Lowest energy at 10 flux quanta per cell in a hexagonal lattice with plane group p3m1

A spinless charge in the infinite plane has H = (−i∇ − A)² + V, with

V = 0.3 C₁ + 0.1 C₂ − 0.1 C₃
C₁ = sin x − sin y − sin(x − y)
C₂ = cos 2x + cos 2y + cos(2x − 2y)
C₃ = sin 2x − sin 2y − sin(2x − 2y)

The coordinates are the phases bᵢ·r of the cell's reciprocal basis, so ∇² = ∂x² + ∂x∂y + ∂y², with energies in units of ħ²b₁²/2m. Reciprocal vectors G = (h, j) have integer entries, and |G|² = h² + hj + j². Lengths are in units of 1/b₁. The field B = curl A is uniform, and B times the cell's area is 2π × 10. Bound the bottom E₀ of the spectrum.

Bounds are rounded outwards (lower ones down, upper ones up) unless marked ≈, and the factors exp(−X/2) and √(1 − exp(−X)) below are rounded up. Percentages come from the printed numbers.

The cell's area is 4π²/√0.75, so B ≈ 1.3783222, and without V the Landau levels are (2n + 1)B. Term by term V ≥ −(0.3×3 + 0.1×3 + 0.1×3) = −1.5, and subdividing the cell proves V ≥ v = −1.19. Hence E₀ ≥ B + v ≥ 0.188. By the diamagnetic inequality, E₀ is also at least its value with no field, which plane waves put above −0.158. To mix the two, let K = (−i∇ − A)² ≥ B and write H = 0.8K + (0.2K + V). The bracket is at least the bottom of −0.2∇² + V, which plane waves put above −0.578. So E₀ ≥ 0.8B − 0.578 ≥ 0.524, better than either.

Let P project on the lowest Landau level. It turns a wave exp(iG·r) into exp(−X/2) times a unitary, with X = |G|²/2B. These are the waves of V and V²:

wave | G² | sum of coefficients' sizes ≤ | X | exp(−X/2) ≤
C₁ | 1 | 3 | 0.3628 | 0.835
C₂ | 4 | 3 | 1.451 | 0.485
C₃ | 4 | 3 | 1.451 | 0.485
C₄ = cos x + cos y + cos(x − y) | 1 | 3 | 0.363 | 0.835
C₅ = cos(2x − y) + cos(x − 2y) + cos(x + y) | 3 | 3 | 1.088 | 0.581
C₆ = cos(3x − 2y) + cos(3x − y) + cos(2x − 3y) + cos(2x + y) + cos(x − 3y) + cos(x + 2y) | 7 | 6 | 2.54 | 0.281
C₇ = sin(3x − 2y) − sin(3x − y) + sin(2x − 3y) − sin(2x + y) − sin(x − 3y) + sin(x + 2y) | 7 | 6 | 2.54 | 0.281
C₈ = cos 3x + cos 3y + cos(3x − 3y) | 9 | 3 | 3.26 | 0.196
C₉ = sin 3x − sin 3y − sin(3x − 3y) | 9 | 3 | 3.26 | 0.196
C₁₀ = cos(4x − 2y) + cos(2x − 4y) + cos(2x + 2y) | 12 | 3 | 4.35 | 0.114
C₁₂ = sin 4x − sin 4y − sin(4x − 4y) | 16 | 3 | 5.804 | 0.055

So ‖PVP‖ ≤ 0.9×0.835 + 0.3×0.485 + 0.3×0.485 = 1.0425. Each wave leaks out of the level with amplitude √(1 − exp(−X)), so the squared coupling to higher levels is at most (0.9×0.552 + 0.3×0.876 + 0.3×0.876)² ≤ 1.05. It's also at most ‖PV²P‖, and
V² = 0.165 − 0.03 C₁ − 0.045 C₂ + 0.02 C₃ − 0.12 C₄ + 0.15 C₅ − 0.03 C₆ + 0.03 C₇ + 0.03 C₈ + 0.03 C₉ + 0.02 C₁₀ − 0.01 C₁₂
makes that at most 0.165 + 0.09×0.835 + 0.135×0.485 + 0.06×0.485 + 0.36×0.835 + 0.45×0.581 + 0.18×0.281 + 0.18×0.281 + 0.09×0.196 + 0.09×0.196 + 0.06×0.114 + 0.03×0.055 ≤ 1.05. The two blocks of H are at least B − 1.0425 ≥ 0.3358 and 3B + v ≥ 2.9449. The 2×2 matrix with that diagonal and squared coupling 1.05 gives E₀ ≥ −0.019, which is no improvement. From above, the level's Gaussian state damps each wave by exp(−X). Centred at (4/3, 2/3)π, where C₁ ≈ −2.598, C₂ ≈ −1.500 and C₃ ≈ 2.598, it gives E₀ ≤ 0.741.

The unitaries for (1, 0) and (0, 1) commute up to exp(±2πi × 1/10), so they reduce to 10×10 clock and shift matrices, times phases exp(iθ₁) and exp(iθ₂). Now let P keep N levels. At each θ, Ritz's method gives an upper bound. Any E < (2N + 1)B + v is a lower one if no eigenvalue falls below it on subtracting [PV²P − (PVP)²]/[(2N + 1)B + v − E] (Schur). The best state's energy is stationary in θ, so a grid of half-spacing δ misses it by at most ½Σ|V(G)|(|h| + |j|)²δ² ≈ 2.60δ², an allowance that the lower bounds include.

N | (2N + 1)B + v | E₀ ≥ | E₀ ≤ | width/(B − E₀) | allowance for θ | time
1 | 2.94 | 0.676 | 0.737 | 9.0% | 0.00079 | 0.1 s
2 | 5.70 | 0.6952 | 0.7026 | 1.1% | 8.8×10⁻⁵ | 1.5 s
4 | 11.21 | 0.69677 | 0.69706 | 0.043% | 8.8×10⁻⁵ | 3.1 s
8 | 22.24 | 0.696799 | 0.696889 | 0.013% | 8.8×10⁻⁵ | 11 s

So 0.696799 ≤ E₀ ≤ 0.696889, and the lattice lowers the energy by between 0.681433 and 0.681524. The lowest level's upper bound alone finds 94% of the proved 0.681433. At other fields:

flux quanta | B | E₀ | B − E₀
0 | 0 | [−0.158, −0.157] | [0.157, 0.158]
5 | 0.6892 | [0.187, 0.191] | [0.498, 0.503]
10 | 1.3783222 | [0.696799, 0.696889] | [0.681433, 0.681524]
20 | 2.7566 | [1.893, 1.896] | [0.860, 0.864]